Bottom of the lowest band, from local energies, in a square lattice with plane group p4gm

A particle in the infinite continuum has H = −∇² + V, where

V = −5 C₁ + 5 C₂ − 5 C₃
C₁ = cos 2x + cos 2y
C₂ = sin 2x sin y − sin x sin 2y
C₃ = sin 3x sin 2y − sin 2x sin 3y

Lengths are in units of a/2π and energies of (2πħ/a)²/2m, for a square of side a. Reciprocal vectors G = (h, j) have integer entries, and |G|² = h² + j². Bound the least energy E₀, which is measured from V's mean.

Bounds are rounded outwards (lower ones down, upper ones up). Percentages come from the printed numbers.

Term by term V ≥ −(5×2 + 5×2 + 5×2) = −30, and subdividing the cell proves V ≥ v = −18.1. To improve on E₀ ≥ −18.1, write H = (∇ + ∇S)†·(∇ + ∇S) + ε, with S real and periodic. Here ε = V + ∇²S − |∇S|² is the local energy of exp(−S). The first term is nonnegative and annihilates exp(−S), so min ε ≤ E₀ ≤ max ε (Barta).

Build S from C₁, C₂ and C₃. Each symmetrized wave C below has −∇²C = tC, so its coefficient in ∇Cᵢ·∇Cⱼ is that in CᵢCⱼ times (tᵢ + tⱼ − t)/2.

wave | t | size at most
C₁ | 4 | 2
C₂ | 5 | 2
C₃ | 13 | 2
C₄ = cos x cos y | 2 | 1
C₅ = cos 2x cos 2y | 8 | 1
C₆ = cos 3x cos y + cos x cos 3y | 10 | 2
C₇ = cos 4x + cos 4y | 16 | 2
C₈ = sin 4x sin y − sin x sin 4y | 17 | 2
C₉ = cos 3x cos 3y | 18 | 1
C₁₀ = cos 4x cos 2y + cos 2x cos 4y | 20 | 2
C₁₁ = sin 4x sin 3y − sin 3x sin 4y | 25 | 2
C₁₂ = cos 5x cos y + cos x cos 5y | 26 | 2
C₁₃ = sin 5x sin 2y − sin 2x sin 5y | 29 | 2
C₁₄ = cos 4x cos 4y | 32 | 1
C₁₅ = cos 5x cos 3y + cos 3x cos 5y | 34 | 2
C₁₆ = cos 6x + cos 6y | 36 | 2
C₁₇ = cos 5x cos 5y | 50 | 1
C₁₈ = cos 6x cos 4y + cos 4x cos 6y | 52 | 2

C₁² = 1 + 2 C₅ + (1/2) C₇, so |∇C₁|² = 4 − 2 C₇
C₁C₂ = −(1/2) C₂ − (1/2) C₃ + (1/2) C₈, so ∇C₁·∇C₂ = −C₂ + C₃ − 2 C₈
C₁C₃ = −(1/2) C₂ − (1/2) C₁₁ + (1/2) C₁₃, so ∇C₁·∇C₃ = −3 C₂ + 2 C₁₁ − 3 C₁₃
C₂² = 1/2 − (1/2) C₄ − (1/4) C₁ + (1/2) C₆ − (1/4) C₇ − (1/2) C₉ + (1/4) C₁₀, so |∇C₂|² = 5/2 − 2 C₄ − (3/4) C₁ + (3/4) C₇ + 2 C₉ − (5/4) C₁₀
C₂C₃ = (1/2) C₄ − (1/4) C₁ − (1/4) C₆ + (1/4) C₇ + (1/4) C₁₀ − (1/4) C₁₂ − (1/2) C₁₄ + (1/4) C₁₅, so ∇C₂·∇C₃ = 4 C₄ − (7/4) C₁ − C₆ + (1/4) C₇ − (1/4) C₁₀ + C₁₂ + (7/2) C₁₄ − 2 C₁₅
C₃² = 1/2 − (1/2) C₄ − (1/4) C₇ + (1/2) C₁₂ − (1/4) C₁₆ − (1/2) C₁₇ + (1/4) C₁₈, so |∇C₃|² = 13/2 − 6 C₄ − (5/4) C₇ + (5/4) C₁₆ + 6 C₁₇ − (13/4) C₁₈

For S = s₁C₁ + s₂C₂ + s₃C₃, ε has mean −4 s₁² − 2.5 s₂² − 6.5 s₃², and its terms include C₁ times −5 − 4 s₁ + 0.75 s₂² + 3.5 s₂s₃, C₂ times 5 − 5 s₂ + 2 s₁s₂ + 6 s₁s₃ and C₃ times −5 − 13 s₃ − 2 s₁s₂.

The coefficients −1.25, 1 and −5/13 would make ∇²S cancel V. Tuned for a term-by-term estimate, S = −0.51 C₁ + 0.83 C₂ gives
ε = −2.76265 − 2.443325 C₁ + 0.0034 C₂ − 4.1534 C₃ + 1.3778 C₄ + 0.003525 C₇ − 1.6932 C₈ − 1.3778 C₉ + 0.861125 C₁₀.
The waves add up to at most 21.072 in size, so E₀ ≥ −23.84, which is no better than v.

Tuned for the true minimum, S = −0.46 C₁ + 0.41 C₂ − 0.24 C₃ gives
ε = −1.64105 − 3.378325 C₁ + 3.2352 C₂ − 1.5028 C₃ + 1.469 C₄ − 0.1968 C₆ + 0.418325 C₇ − 0.7544 C₈ − 0.3362 C₉ + 0.160925 C₁₀ − 0.4416 C₁₁ + 0.1968 C₁₂ + 0.6624 C₁₃ + 0.6888 C₁₄ − 0.3936 C₁₅ − 0.072 C₁₆ − 0.3456 C₁₇ + 0.1872 C₁₈.
Subdivision proves −9.45 ≤ ε ≤ 7.7 everywhere.

Since min ε is concave in S, it can be maximized numerically, and then proved by subdivision. The listed waves join S in order of their terms' sizes in the last ε above. The shortfall is measured from the upper end of −7.7087 ≤ E₀ ≤ −7.7086, which Ritz's method and a Schur complement give in 452 fully symmetric functions (the ground state is positive, so it has that symmetry).

waves in S | rounded coefficients of C₁, C₂, C₃ | E₀ ≥ | relative shortfall | time
C₁, C₂ and C₃ | −0.47, 0.41, −0.24 | −9.44 | 22% | 57 ms
+ C₄, C₈ | −0.28, 0.31, −0.29 | −9.17 | 19% | 59 ms
+ C₇, C₁₁, C₁₃ | −0.53, 0.29, −0.32 | −8.85 | 15% | 0.1 s
+ C₆, C₁₂, C₁₄, C₁₅, C₁₈ | −0.68, 0.80, −0.11 | −7.93 | 2.9% | 0.3 s
+ C₅, C₉, C₁₀, C₁₆, C₁₇ | −0.54, 0.98, −0.043 | −7.84 | 1.7% | 0.6 s
+ 18 more from the previous row's ε | −0.52, 1.0, −0.06 | −7.730 | 0.28% | 6.7 s

Second-order perturbation theory gives −5²×1/4 − 5²×(1/2)/5 − 5²×(1/2)/13 ≈ −9.712, which is provably too low, by about 26% of |E₀|.

Scale V by λ, and compare the first row's bound and relative shortfall with those of the Schur complement on the 7 functions of least t, which lowers λV among the rest to a floor proved afresh for each λ. Barta's bounds use the unrounded coefficients.

λ | E₀ at most | floor of λV | rounded coefficients in S | Barta | Schur
0.25 | −0.6150 | −4.53 | −0.28, 0.25, −0.057 | −1.198 (95%) | −0.6180 (0.49%)
1 | −7.7086 | −18.1 | −0.47, 0.41, −0.24 | −9.44 (22%) | −8.98 (16%)
4 | −48.8 | −72.4 | −0.74, 0.63, −0.67 | −52.0 (6.6%) | −70.4 (44%)
16 | −240.6 | −290 | −1.4, 1.2, −1.5 | −244.8 (1.7%) | −335 (39%)

Barta's bound is the higher only at λ = 4 and 16.